A Peierls distortion of the Hubbard model on the dimerized zigzag ladder at n = 1/4

Spin-½ electrons move on an infinite one-dimensional lattice with sites A, B, C and D in each cell. Each cell's bonds, with the far end's cell offset in brackets, are of three types:
  α (strong): A–B, C–D, with t = 1
  β (weak): B–C, D–A(1), with t = 0.8
  γ (second neighbours): A–C, B–D, C–A(1), D–B(1), with t = −0.5
Each site has four bonds.

  H = −Σ_bonds t T_ij + Σ_sites U d_i,

with T_ij = Σ_σ (c†_iσ c_jσ + h.c.), n_i = n_i↑ + n_i↓ and d_i = n_i↑ n_i↓. Here U = 4. There are n = 1/4 electrons per site, or 1 per cell, and e is the ground-state energy per site. A static distortion multiplies t by 1 + u on A–C and B–D, and by 1 − u on C–A(1) and D–B(1), at an elastic cost Ku² per site, with |u| ≤ 1. For which K does the minimum of Φ = e(u) + Ku² provably lie at u ≠ 0, and where?

Bounds on e, Φ and |u| are rounded outwards (lower ones down, upper ones up), and the limits on K down; a tiny safety margin can shift even round values. Gaps come from the printed numbers.

Lower bounds come from Anderson's argument. In a symmetry-averaged state equivalent terms have equal means, so one cell of H − μ Σ n_i has the same mean as any cluster operator h with the same total coefficient for each type of term. That mean is at least the lowest level of h over all particle numbers. All sites are equivalent. At u ≠ 0 only the symmetries that keep the distortion count, so some types split. The coefficients are optimized on the sites B0 C0 D0 A1, and then on A0 B0 C0 D0 A1 B1 C1 D1, there with T_ij and S_i·S_j allowed on further pairs (S_i the spin at i), in 4 s a point. Sites are named by position, so B1 is site B of cell 1. Upper bounds are from matrix-product states of bond dimension up to 56. The gap between the two is given relative to the energy 0.3382 that the undistorted trial state gains over uncorrelated sites, filled at random so as to minimize just the on-site terms. These have energy 0.

At u = 0, with sites numbered from 1 as listed, the coefficients on four sites, at μ = −1.425, round to
  h = −2 T_23 − 1.6(T_12 + T_34)/2 + 2(T_13 + T_24)/2 + 8(d_1 + d_4)/2 + 8(d_2 + d_3)/2 + 1.6(n_1 + n_4)/2 + 4.1(n_2 + n_3)/2.
With 0, 1, 2, … electrons the lowest levels are about 0.000, 0.000, 0.000, 0.72, 2.56, 6.22, 10.77, 18.55, 27.40. The proved minimum gives e ≥ [−0.0001 − 1.425]/4 ≥ −0.3563.

At u = 0.5, the coefficients on four sites, at μ = −1.39, round to
  h = −2 T_23 − 0.8 T_12 − 0.8 T_34 + 1.5 T_13 + 0.5 T_24 + 4 d_3 + 4 d_4 + 4 d_1 + 4 d_2 + 2.59 n_3 + 0.19 n_4 + 1.39 n_1 + 1.39 n_2.
The levels are about 0.00, −0.310, −0.307, 0.34, 2.25, 5.83, 10.19, 18.08, 27.12. The proved minimum gives e ≥ [−0.3101 − 1.39]/4 ≥ −0.4251.

The table's other lower bounds, including all those on 8 sites, come from separate certificates that are not shown. Unless stated otherwise, what follows uses the better lower bound in each row.
u | lower bound, 4 sites | lower bound, 8 sites | upper bound | gap
0 | −0.3563 | −0.3551 | −0.3382 | 5.0%
0.1 | −0.3588 | −0.3570 | – | –
0.2 | −0.3668 | −0.3623 | −0.3480 | 4.2%
0.3 | −0.3818 | −0.3704 | −0.3578 | 3.7%
0.4 | −0.4032 | −0.3806 | −0.3708 | 2.9%
0.5 | −0.4251 | −0.3956 | −0.3867 | 2.6%
0.6 | −0.4473 | −0.4164 | −0.4037 | 3.8%
0.8 | −0.4925 | −0.4593 | −0.4402 | 5.6%
1 | −0.5386 | −0.5035 | – | –

The lattice distorts if some trial state has Φ below the lower bound at u = 0:
  u = 0.2: −0.3480 is too high
  u = 0.3: (−0.3551 + 0.3578)/0.3² proves it for K < 0.030
  u = 0.4: (−0.3551 + 0.3708)/0.4² proves it for K < 0.098
  u = 0.5: (−0.3551 + 0.3867)/0.5² proves it for K < 0.126
  u = 0.6: (−0.3551 + 0.4037)/0.6² proves it for K < 0.135
  u = 0.8: (−0.3551 + 0.4402)/0.8² proves it for K < 0.132
So u ≠ 0 for every K < 0.135. The bound from four sites would reach K < 0.131. If the trial energy at u = 0 were exact, the limit would be 0.245.

A symmetry reverses u, and e is concave in u since H is linear in it. So between grid points e lies above the chords of the lower bounds. At K = 0.11 the best trial state has Φ ≤ −0.4402 + 0.11 × 0.8² ≤ −0.3698.
range of u | slope of the chord | Φ is at least | verdict
0 to 0.1 | −0.019 | −0.3560 | excluded
0.1 to 0.2 | −0.053 | −0.3579 | excluded
0.2 to 0.3 | −0.081 | −0.3605 | excluded
0.3 to 0.4 | −0.102 | −0.3630 | excluded
0.4 to 0.5 | −0.15 | −0.3681 | excluded
0.5 to 0.6 | −0.208 | −0.3768 | possible
0.6 to 0.8 | −0.2145 | −0.3889 | possible
0.8 to 1 | −0.221 | −0.3935 | possible
Solving for the crossings, and rounding outwards, leaves 0.51 ≤ |u| ≤ 1.

At K = 0.074, u = 0.8 gives Φ ≤ −0.3928, which leaves 0.62 ≤ |u| ≤ 1. At K = 0.2, u = 0.2 gives Φ ≤ −0.3400, which leaves |u| ≤ 0.7. At K = 0.7, u = 0 gives Φ ≤ −0.3382, which leaves |u| ≤ 0.19.